Critical couplings of the well e^(−r) + 30e^(−6r), from Birman–Schwinger traces

In the continuum in three dimensions, H = −∇² − g v(r) (ħ = 1, mass ½), with v(r) = e^(−r) + 30e^(−6r). Bound states with ℓ = 0 appear at couplings g₁ < g₂ < …. Bound the first two from the sums Tₙ = Σⱼ gⱼ⁻ⁿ, then repeat for v multiplied by e^(−r) and for v multiplied by r.

Bounds are rounded outwards (lower ones down, upper ones up). Percentages come from the printed numbers.

At zero energy the reduced radial function obeys f″ = −g v f. Starting from f(∞) = 1, it is regular when the Jost function D(g) = f(0) vanishes. In f = Σ(−g)ⁿfₙ, with f₀ = 1, each fₙ₊₁ is v fₙ integrated twice from infinity. With D = Σ(−g)ⁿdₙ:

v f₀ = e^(−r) + 30e^(−6r)
f₁ = e^(−r) + 5e^(−6r)/6
d₁ = 1 + 5/6 = 11/6 ≈ 1.833333
v f₁ = e^(−2r) + 185e^(−7r)/6 + 25e^(−12r)
f₂ = e^(−2r)/4 + 185e^(−7r)/294 + 25e^(−12r)/144
d₂ = 1/4 + 185/294 + 25/144 = 7429/7056 ≈ 1.052863
v f₂ = e^(−3r)/4 + 1195e^(−8r)/147 + 134425e^(−13r)/7056 + 125e^(−18r)/24
f₃ = e^(−3r)/36 + 1195e^(−8r)/9408 + 134425e^(−13r)/1192464 + 125e^(−18r)/7776
d₃ = 1/36 + 1195/9408 + 134425/1192464 + 125/7776 ≈ 0.2836012
d₄ ≈ 0.04385905, d₅ ≈ 0.004384483, d₆ ≈ 0.0003060916

Decimals are shown rounded, and later steps use unrounded values. D is the determinant Π(1 − g/gⱼ) of a positive kernel, so T₁ = d₁, T₂ = d₁T₁ − 2d₂, and so on by Newton's identities:

T₂ = 121/36 − 7429/3528 = 4429/3528 ≈ 1.255385
T₃ = 48719/21168 − 81719/42336 + 36523897/42928704 = 7494709/6132672 ≈ 1.222095
T₄ ≈ 2.240508 − 1.321749 + 0.519936 − 0.175436 ≈ 1.263259
T₅ ≈ 1.326818, T₆ ≈ 1.400192

Positivity means Tₙ^(−1/n) < g₁ < Tₙ₋₁/Tₙ. By Bonferroni's inequalities, the first zero of D cut off at order n is a lower bound for odd n and an upper one for even n. A validated node count gives 0.9455946 < g₁ < 0.9455947, and brackets give each printed bound's relative error, from the middle of that interval.

n | Tₙ^(−1/n) | Tₙ₋₁/Tₙ | zero at order n
1 | 0.545 (42%) | none | 0.545 (42%)
2 | 0.892 (5.7%) | 1.461 (55%) | none
3 | 0.935 (1.1%) | 1.028 (8.7%) | 0.893 (5.6%)
4 | 0.9432 (0.25%) | 0.968 (2.4%) | 0.9525 (0.73%)
5 | 0.94501 (0.062%) | 0.9521 (0.69%) | 0.94515 (0.047%)
6 | 0.94544 (0.016%) | 0.9476 (0.21%) | 0.945617 (0.0024%)

Four traces also define a 2×2 Ritz problem, (T₁ − gT₂)(T₃ − gT₄) = (T₂ − gT₃)², or g² − 8.464440g + 7.194858 = 0. Its roots G₁ ≈ 0.95856 and G₂ ≈ 7.5059 give g₁ ≤ 0.959, 1.7 times closer than T₃/T₄, and g₂ ≤ 7.51. Taking G₂⁻⁴ ≈ 0.0003151 out of T₄ raises that trace's bound from 0.943250 to g₁ ≥ 0.943309, which removes 2.5% of its error. Taking G₁⁻² ≈ 1.0883 out of T₂ gives g₂ ≥ 2.44, which is 19% below the node count's g₂ ≈ 3.0116.

For v multiplied by e^(−r):
v f₀ = e^(−2r) + 30e^(−7r)
f₁ = e^(−2r)/4 + 30e^(−7r)/49
d₁ = 1/4 + 30/49 = 169/196 ≈ 0.8622449
v f₁ = e^(−4r)/4 + 795e^(−9r)/98 + 900e^(−14r)/49
f₂ = e^(−4r)/64 + 265e^(−9r)/2646 + 225e^(−14r)/2401
d₂ = 1/64 + 265/2646 + 225/2401 = 869147/4148928 ≈ 0.2094871
v f₂ = e^(−6r)/64 + 24085e^(−11r)/42336 + 66950e^(−16r)/21609 + 6750e^(−21r)/2401
f₃ = e^(−6r)/2304 + 24085e^(−11r)/5122656 + 33475e^(−16r)/2765952 + 750e^(−21r)/117649
d₃ = 1/2304 + 24085/5122656 + 33475/2765952 + 750/117649 ≈ 0.02361311
d₄ ≈ 0.001526673
T₂ = 28561/38416 − 869147/2074464 = 673147/2074464 ≈ 0.3244920
T₃ = 113761843/406594944 − 146885843/813189888 + 2323434917/32798658816 ≈ 0.1700017
T₄ ≈ 0.146583103 − 0.067976899 + 0.020360283 − 0.006106691 ≈ 0.09285980
Then g² − 20.21925g + 33.52166 = 0, so 1.8115 ≤ g₁ ≤ 1.8222 and, from T₂, 6.55 ≤ g₂ ≤ 18.4.

For v multiplied by r:
v f₀ = r e^(−r) + 30r e^(−6r)
f₁ = (2 + r)e^(−r) + (5/18 + 5r/6)e^(−6r)
d₁ = 2 + 5/18 = 41/18 ≈ 2.277778
v f₁ = (2r + r²)e^(−2r) + (1085r/18 + 185r²/6)e^(−7r) + (25r/3 + 25r²)e^(−12r)
f₂ = (7/8 + r + r²/4)e^(−2r) + (9260/21609 + 9815r/6174 + 185r²/294)e^(−7r) + (175/10368 + 25r/216 + 25r²/144)e^(−12r)
d₂ = 7/8 + 9260/21609 + 175/10368 = 32869567/24893568 ≈ 1.320404
d₃ ≈ 0.3434527, d₄ ≈ 0.05032486
T₂ = 1681/324 − 32869567/12446784 = 3523081/1382976 ≈ 2.547464
T₃ ≈ 5.802556 − 3.007587 + 1.030358 ≈ 3.825327
T₄ ≈ 8.713245 − 3.363681 + 0.7823088 − 0.2012994 ≈ 5.930573
Then g² − 7.926931g + 4.683467 = 0, so 0.64081 ≤ g₁ ≤ 0.6430 and, from T₂, 2.78 ≤ g₂ ≤ 7.29.

In these two cases node counts give g₁ ≈ 1.8127 and 0.64102, and g₂ ≈ 8.0539 and 3.3662, so g₂/g₁ goes from 3.18 to 4.44 and 5.25. Bargmann's 1/T₁ now falls short of g₁ by 36% and 32%, and T₂^(−1/2) by 3.2% and 2.3%.